10 to 123 fermions held together by a power-law potential

N identical fermions move in the three-dimensional continuum at zero total momentum, with H = Σpᵢ²/2m + Σv(rᵢⱼ) over all pairs and v(r) = r⁴. Units are ħ = m = 1. They have four spin states. Bound the bottom E of the spectrum when these hold 4 + 3 + 2 + 1, 6 + 4 + 3 + 3 or 35 + 34 + 31 + 23 particles.

Bounds are rounded outwards (lower ones down, upper ones up), with each boson energy in the summary rounded up. Gaps come from the printed numbers.

Pairs. At zero total momentum H is the sum over pairs of ap² + v with a = 2/N (Hall–Post), so an even pair is above that operator's lowest even level, and an odd pair above its lowest odd one. Even pairs outnumber odd ones by at most Σ(column − row) over the Young diagram whose columns are the spin populations.
Stars. H is also half the sum, over each choice of a central particle, of the others moving independently around it in ap² + v with a = 1/(N − 1) (Lévy-Leblond). They must fill its levels by Pauli's rule. Let Fₙ be the sum of the lowest n states; labels such as 1p count the levels within a partial wave. A spin state with n particles then contributes [(N − n)Fₙ + nFₙ₋₁]/2.
Upper bounds come from determinants of oscillator orbitals, the lowest being exp(−r²/2s), filled in the order x, y, z, xx, xy, xz, yy, …. With Q quanta, their internal kinetic energy is (Q + (3/2)(N − 1))/2s, and their potential energy is a sum of Talmi integrals Iₖ, the means of v in the densities r²ᵏ exp(−r²/2s). As v is convex in r², any tangent α + λr² lies below it, and that solvable problem bounds E from the same side (envelope theory).

N = 4 + 3 + 2 + 1. At a = 1/5 the even and odd levels are at least 1.299 and 2.431. The diagram gives 0, so on average at least 22.5 of the 45 pairs are odd, and E ≥ 22.5 × 1.299 + 22.5 × 2.431 ≥ 83.9. At a = 1/9 the lowest states are at or above 0.878 (1s) and 1.642 (1p ×3), so E ≥ 3 F₄ + 5.5 F₃ + 5.5 F₂ + 5.5 F₁ = 3 × 5.804 + 5.5 × 4.162 + 5.5 × 2.520 + 5.5 × 0.878 ≥ 58.9. The determinant has Q = 6 and ⟨H⟩ = 9.75/s + (79/4)I₀ + (41/2)I₁ + (19/4)I₂. At s = 0.155, I₀, I₁, … ≈ 0.36037, 0.84087, 1.5136, so ⟨H⟩ ≈ 62.90 + 31.54 and E ≤ 94.5. The tangent at r = 0.882 has α ≈ −0.6052 and λ ≈ 1.556, so E ≥ 45α + 19.5√(20λ) ≥ 81.5.

N = 6 + 4 + 3 + 3. At a = 1/8 the even and odd levels are at least 0.949 and 1.777. The diagram gives −8, so at least 64 of the 120 pairs are odd, and E ≥ 56 × 0.949 + 64 × 1.777 ≥ 166.8. At a = 1/15 the lowest states are at or above 0.624 (1s), 1.168 (1p ×3) and 1.782 (1d ×5), so E ≥ 5 F₆ + 3 F₅ + 6 F₄ + 15 F₃ + 3 F₂ = 5 × 7.692 + 3 × 5.910 + 6 × 4.128 + 15 × 2.960 + 3 × 1.792 ≥ 130.7. The determinant has Q = 14 and ⟨H⟩ = 18.25/s + (689/16)I₀ + (853/16)I₁ + (195/16)I₂ + (183/16)I₃. At s = 0.127, I₀, I₁, … ≈ 0.2419, 0.5645, 1.016, 1.597, so ⟨H⟩ ≈ 143.7 + 71.2 and E ≤ 214.9. The tangent at r = 0.848 has α ≈ −0.5171 and λ ≈ 1.438, so E ≥ 120α + 36.5√(32λ) ≥ 185.5.

N = 35 + 34 + 31 + 23. At a = 2/123 the even and odd levels are at least 0.2438 and 0.4562. The diagram gives −1709, so at least 4606 of the 7503 pairs are odd, and E ≥ 2897 × 0.2438 + 4606 × 0.4562 ≥ 2807. At a = 1/122 the lowest states are at or above 0.1544 (1s), 0.2889 (1p ×3), 0.4407 (1d ×5), 0.4733 (2s), 0.6066 (1f ×7), 0.6517 (2p ×3), 0.7846 (1g ×9), 0.8392 (2d ×5) and 0.8634 (3s), so E ≥ 44 F₃₅ + 62 F₃₄ + 17 F₃₃ + 46 F₃₁ + 15.5 F₃₀ + 50 F₂₃ + 11.5 F₂₂ = 44 × 22.0200 + 62 × 21.1566 + 17 × 20.3174 + 46 × 18.6390 + 15.5 × 17.7998 + 50 × 12.2530 + 11.5 × 11.4684 ≥ 4503. The determinant has Q = 352 and ⟨H⟩ ≈ 267.5/s + (8.742×10⁵) s². At s = 0.0535, ⟨H⟩ ≈ 5000.0 + 2502.2 and E ≤ 7503. The tangent at r = 0.733 has α ≈ −0.28868 and λ ≈ 1.0746, so E ≥ 7503α + 535√(246λ) ≥ 6532.

Summary. The first bound puts every pair in the even level. The gap is between the best lower bound and the upper one, relative to the trial state's kinetic energy.
N | no Pauli rule | parity | stars | envelope | upper bound | gap
4 + 3 + 2 + 1 | 58.4 | 83.9 | 58.9 | 81.5 | 94.5 | 17% (parity)
6 + 4 + 3 + 3 | 113.8 | 166.8 | 130.7 | 185.5 | 214.9 | 20% (envelope)
35 + 34 + 31 + 23 | 1829 | 2807 | 4503 | 6532 | 7503 | 19% (envelope)
Subtracting the energy of a Gaussian state of as many bosons proves that antisymmetry costs at least 83.9 − 59.3 = 24.6 for N = 10, 185.5 − 115.5 = 70.0 for N = 16 and 6532 − 1853 = 4679 for N = 123.